Freezing one spin at a time: a lower bound for an acyclic C₁₃H₁₅ anion in the Hubbard model

The neutral parent is C₁₃H₁₅, with the SMILES [CH2]C([CH2])=CC=CC=CC([CH2])=CC=C. Its 13 carbons, numbered in that order, have one π orbital each, and the 12 bonds are 1–2–3, 4–5–…–10, 11–12–13, 2–4 and 9–11. The Hamiltonian is H = −t Σ hᵢⱼ + U Σ nᵢ↑nᵢ↓, where hᵢⱼ = Σσ (c†ᵢσ cⱼσ + h.c.) hops along a bond. Here t = 1 and U = 2, so energies are in units of t.

We bound E₀, the lowest energy of this finite lattice model with 14 π electrons, from below using only 13×13 matrices.

Bounds are rounded outwards (lower ones down, upper ones up), unless marked “about”. Gaps and percentages come from the printed numbers.

The Hückel levels are ±2.042, ±1.902, ±1.520, ±1.176, ±0.720 and 0 (three times), so 14 free electrons leave an open shell, with four in the three orbitals at 0. Minimizing the one-body part and the interaction separately gives about −12.72. From above, the best determinant found, which breaks spin symmetry with |n↑ − n↓| up to 0.70, gives −7.816 and a matrix-product state of bond dimension 200 gives E₀ ≤ −8.516, a correlation energy of 0.700.

Every multiplet has a state with seven electrons of each spin. Write H = H↑ + H↓, where H↑ has the up spins' one-body terms and half of the interaction. The down electrons don't move in H↑ (a Falicov–Kimball model), so its minimum is found by freezing them on seven atoms, raising those by 1, and filling the lowest seven levels. H↓ has the same minimum. There are 1,716 patterns, in 1,254 symmetry classes, and all were bounded in interval arithmetic in 0.1 s. These are the lowest eight and the highest two. A bond is cut if just one of its ends holds a frozen electron.

frozen on | equivalent patterns | bonds cut | moving electrons there | energy ≥
{1, 2, 3, 5, 7, 9, 12} | 1 | 10 | 2.33 | −4.6884
{2, 5, 7, 9, 10, 11, 13} | 1 | 10 | 2.34 | −4.6694
{2, 5, 7, 9, 11, 12, 13} | 1 | 9 | 2.31 | −4.6531
{2, 5, 7, 10, 11, 12, 13} | 1 | 9 | 2.38 | −4.6433
{1, 2, 3, 4, 7, 9, 12} | 1 | 8 | 2.37 | −4.6012
{2, 5, 7, 9, 10, 11, 12} | 1 | 9 | 2.35 | −4.5971
{2, 4, 6, 7, 8, 9, 12} | 1 | 8 | 2.40 | −4.5970
{1, 3, 4, 5, 7, 9, 12} | 1 | 11 | 2.41 | −4.5952
{1, 2, 3, 10, 11, 12, 13} | 1 | 3 | not unique | −3.8839
{1, 3, 9, 10, 11, 12, 13} | 1 | 3 | not unique | −3.8818

With {1, 2, 3, 5, 7, 9, 12} frozen, the filled levels are −1.593, −1.370, −1, −0.711, −0.230, 0 and 0.215, and the next is 1.000. Before rounding, the filled levels add up to the table's first energy, so E₀ ≥ 2×(−4.6884) = −9.3768. That closes 80% of the distance from −12.72 to the upper bound and leaves 123% of the correlation energy.

Nothing yet makes the frozen and the moving electrons share one density, as the two spins do at Sᶻ = 0 in any multiplet. Adding Σ wᵢ(nᵢ↑ − nᵢ↓) to H↑ and subtracting it from H↓ leaves H unchanged, and keeps the halves mirror images. A moving electron now pays wᵢ and a frozen one −wᵢ. The table gives mean densities per spin and atom for the pattern above, each rounded on its own, and tuned values of w, with w₁ = 0.

equivalent atoms | frozen | moving | trial state | w
1, 3 | 1 | 0.27 | 0.52 | 0
2 | 1 | 0.48 | 0.52 | −0.16
4 | 0 | 0.76 | 0.58 | −0.08
5 | 1 | 0.33 | 0.54 | −0.15
6 | 0 | 0.74 | 0.59 | −0.1
7 | 1 | 0.31 | 0.54 | −0.15
8 | 0 | 0.75 | 0.59 | −0.07
9 | 1 | 0.34 | 0.52 | −0.15
10 | 0 | 0.84 | 0.53 | −0.03
11 | 0 | 0.77 | 0.52 | −0.06
12 | 1 | 0.32 | 0.51 | −0.16
13 | 0 | 0.81 | 0.51 | −0.05

lowest patterns now | bonds cut | filled levels' sum ≥ | Σw over the pattern | energy ≥
{1, 3, 4, 6, 9, 12, 13} | 10 | −5.0739 | −0.54 | −4.5339
{1, 3, 4, 6, 9, 11, 12} | 9 | −5.0818 | −0.55 | −4.5318
{1, 3, 4, 7, 9, 12, 13} | 10 | −5.1207 | −0.59 | −4.5307
{1, 3, 4, 6, 7, 9, 12} | 11 | −5.1705 | −0.64 | −4.5305
{1, 4, 6, 8, 9, 11, 13} | 9 | −5.0396 | −0.51 | −4.5296
{1, 3, 4, 6, 7, 9, 13} | 10 | −5.0589 | −0.53 | −4.5289

So E₀ ≥ 2×(−4.5339) = −9.0678, and the gap shrinks by 36%, to 79% of the correlation energy. For other U and electron numbers N the same steps give:

U | N | a lowest pattern at w = 0 | bonds cut | E₀ ≥ | with tuned w | E₀ ≤ (determinant)
−4 | 14 | {2, 4, 6, 8, 10, 11, 13} | 11 | −35.770 | −35.630 | −33.269
0.5 | 14 | {1, 2, 3, 5, 7, 9, 12} | 10 | −13.243 | −13.137 | −12.936
4 | 14 | {1, 2, 3, 5, 7, 9, 12} | 10 | −5.245 | −4.833 | −2.421
8 | 14 | {2, 5, 7, 9, 11, 12, 13} | 9 | 0.975 | 1.392 | 4.026
16 | 14 | {1, 2, 3, 4, 6, 9, 12} | 8 | 10.650 | 10.928 | 13.267
2 | 12 | {4, 6, 8, 10, 11, 13} | 10 | −11.377 | −11.068 | −9.816
2 | 16 | {2, 5, 6, 7, 8, 9, 11, 12} | 6 | −6.591 | −5.605 | −4.689